A one-dimensional cluster ABCD with contact forces

The real line holds one particle A of mass 4, one particle B of mass 1, one particle C of mass 1 and one particle D of mass 2. H = Σpᵢ²/2mᵢ + Σgᵢⱼδ(xᵢ − xⱼ) over six pairs (ħ = 1), where g(AB) = −2, g(AC) = 1, g(AD) = −2, g(BC) = −3, g(BD) = −1 and g(CD) = −1. Is ABCD stable, and where is the bottom E of its spectrum?

Decimal bounds, including those on the margin of stability, are rounded outwards (lower ones down, upper ones up). Percentages come from the printed bounds.

A pair of reduced mass μ has the cusp exp(−κ|x|), with κ = −μg: κ(AB) = 2 × 4/5 = 8/5, κ(AC) = −1 × 4/5 = −4/5, κ(AD) = 2 × 4/3 = 8/3, κ(BC) = 3 × 1/2 = 3/2, κ(BD) = 1 × 2/3 = 2/3 and κ(CD) = 1 × 2/3 = 2/3. So AB is bound at −½ × 8/5 × 2 = −8/5, AD is bound at −½ × 8/3 × 2 = −8/3, BC is bound at −½ × 3/2 × 3 = −9/4, BD is bound at −½ × 2/3 × 1 = −1/3 and CD is bound at −½ × 2/3 × 1 = −1/3.

Hall–Post: the internal kinetic energy is the sum of the pairs' relative ones with weights (mᵢ + mⱼ)/8, and each weight divides that pair's energy. Dropping the AC repulsion leaves E ≥ −(8/5)/(5/8) − (8/3)/(3/4) − (9/4)/(1/4) − (1/3)/(3/8) − (1/3)/(3/8) = −1267/75 ≥ −16.8934.

Barta: E is at least the least Hψ/ψ of any positive ψ. The product ψ of the six cusps cancels every δ, and decays in each gap at the rate a = Σκ of the pairs spanning it. With vᵢ = −∂ᵢ ln ψ/mᵢ, the twelve orderings up to reflection have
ordering | a | v | Hψ/ψ = −Σ½mv² | probability
ABCD | 52/15, 121/30, 4 | −13/15, −17/30, 1/30, 2 | −1699/300 | 0.0382
ABDC | 52/15, 121/30, 41/30 | −13/15, −17/30, 4/3, 41/30 | −3937/900 | 0.1118
ACBD | 52/15, 193/30, 4 | −13/15, −89/30, 73/30, 2 | −3859/300 | 0.0239
ACDB | 52/15, 193/30, 113/30 | −13/15, −89/30, 4/3, 113/30 | −13297/900 | 0.0254
ADBC | 52/15, 32/15, 41/30 | −13/15, 2/3, 23/30, 41/30 | −2857/900 | 0.2113
ADCB | 52/15, 32/15, 113/30 | −13/15, 2/3, −49/30, 113/30 | −9337/900 | 0.0767
BACD | 113/30, 121/30, 4 | −113/30, −1/15, 1/30, 2 | −3331/300 | 0.0351
BADC | 113/30, 121/30, 41/30 | −113/30, −1/15, 4/3, 41/30 | −8833/900 | 0.1029
BCAD | 113/30, 32/15, 4 | −113/30, 49/30, −7/15, 2 | −3859/300 | 0.0664
BDAC | 113/30, 193/30, 41/30 | −113/30, −4/3, 19/15, 41/30 | −11713/900 | 0.0645
CABD | 41/30, 193/30, 4 | −41/30, −19/15, 73/30, 2 | −3331/300 | 0.0607
CBAD | 41/30, 32/15, 4 | −41/30, −23/30, −7/15, 2 | −1699/300 | 0.1831
The least value, in ACDB, proves E ≥ −13297/900 ≥ −14.7745. The probabilities go as 1/Πa, and averaging with their unrounded values gives E ≤ −7.6594.

The v need not be a gradient. Squaring ∂ᵢ + mᵢvᵢ proves E ≥ −max Σ½mv² whenever the separation speeds of two neighbours, before and after their exchange, add up to at least −2g: 4 for AB, −2 for AC, 4 for AD, 6 for BC, 2 for BD and 2 for CD. The optimum rounds to this, with v reversed and negated in mirror images.
ordering | v | Σ½mv²
ABCD | −1.22, −0.61, 1.07, 2.21 | 8.6194
ABDC | −1.32, −0.11, 1.52, 2.38 | 8.63345
ACBD | −0.6, −2.69, 1.63, 1.72 | 8.6249
ACDB | −0.54, −2.53, 0.92, 2.83 | 8.6345
ADBC | −1.28, 0.59, 0.96, 3 | 8.5857
ADCB | −1.07, 0.8, −0.65, 3.31 | 8.6191
BACD | −3.36, 0.03, −0.17, 1.72 | 8.61945
BADC | −3.14, −0.35, 1.48, 1.59 | 8.62925
BCAD | −2.99, 1.36, −0.44, 1.69 | 8.63815
BDAC | −3.04, −1.11, 1.06, 1.05 | 8.65135
CABD | −1.21, −1.12, 1.85, 1.92 | 8.6385
CBAD | −2.75, −1.1, −0.07, 2.06 | 8.63965
In CBAD, for instance, CB has 1.65 + 4.35 = 6 with BCAD, BA has 1.03 + 2.97 = 4 with CABD and AD has 2.13 + 1.87 = 4 with CBDA. Hence E ≥ −8.65135.

For an upper bound, let the rate in a gap depend freely on the two groups that it separates: a = 4.2 for A–BCD, 3.4 for B–ACD, 2 for C–ABD, 4 for D–ABC, 4.5 for AB–CD, 6.1 for AC–BD and 2.8 for AD–BC.
ordering | probability, rounded to sum to 1 | v | Σ½mv² | contacts Σga
ABCD | 0.0452 | −1.05, −0.3, 0.5, 2 | 6.375 | −8.4 − 13.5 − 4 = −25.9
ABDC | 0.0903 | −1.05, −0.3, 1.25, 2 | 5.813 | −8.4 − 4.5 − 2 = −14.9
ACBD | 0.0333 | −1.05, −1.9, 2.1, 2 | 10.22 | 4.2 − 18.3 − 4 = −18.1
ACDB | 0.0392 | −1.05, −1.9, 1.35, 3.4 | 11.61 | 4.2 − 6.1 − 3.4 = −5.3
ADBC | 0.1451 | −1.05, 0.7, 0.8, 2 | 5.015 | −8.4 − 2.8 − 6 = −17.2
ADCB | 0.0854 | −1.05, 0.7, −0.6, 3.4 | 8.655 | −8.4 − 2.8 − 10.2 = −21.4
BACD | 0.0558 | −3.4, −0.275, 0.5, 2 | 10.06 | −6.8 + 4.5 − 4 = −6.3
BADC | 0.1115 | −3.4, −0.275, 1.25, 2 | 9.494 | −6.8 − 9 − 2 = −17.8
BCAD | 0.0896 | −3.4, 0.6, −0.3, 2 | 10.14 | −10.2 + 2.8 − 8 = −15.4
BDAC | 0.0823 | −3.4, −1.35, 1.025, 2 | 11.70 | −3.4 − 12.2 + 2 = −13.6
CABD | 0.0699 | −2, −1.025, 2.1, 2 | 10.31 | 2 − 12.2 − 4 = −14.2
CBAD | 0.1524 | −2, −0.8, −0.3, 2 | 6.500 | −6 − 5.6 − 8 = −19.6
The unrounded entries give E ≤ −8.1868, and sums of 3, 8 and 24 such functions give −8.2727, −8.3231 and −8.3357 (1.1 s).

Against E ≤ −8.3357, relative gaps are 103% for Hall–Post, 77% for Barta and 3.5% for the unrounded v, whose bound is −8.6289 (30 ms). Dropping the AC repulsion lowers that to −9.688. Uncertified, the optimum's multipliers (and the trial state) give probability 0.124 (0.145) to CBAD, 0.099 (0.124) to ADBC and 0.122 (0.120) to BADC, the trial state's three likeliest orderings, while ⟨δ⟩ is 2.10 (2.03) for AB, 0.79 (1.03) for AC, 2.90 (2.92) for AD, 1.70 (1.62) for BC, 1.72 (1.67) for BD and 1.21 (1.27) for CD.

The same bound on the fragments gives thresholds of at least −5.6105 for C + ABD, −59/12 for AD + BC, at least −3.7926 for D + ABC, at least −3.5539 for A + BCD, at least −2.7309 for B + ACD, −29/15 for AB + CD and −1/3 for AC + BD. So ABCD is stable, by at least 2.7252, or about 33% of |E|.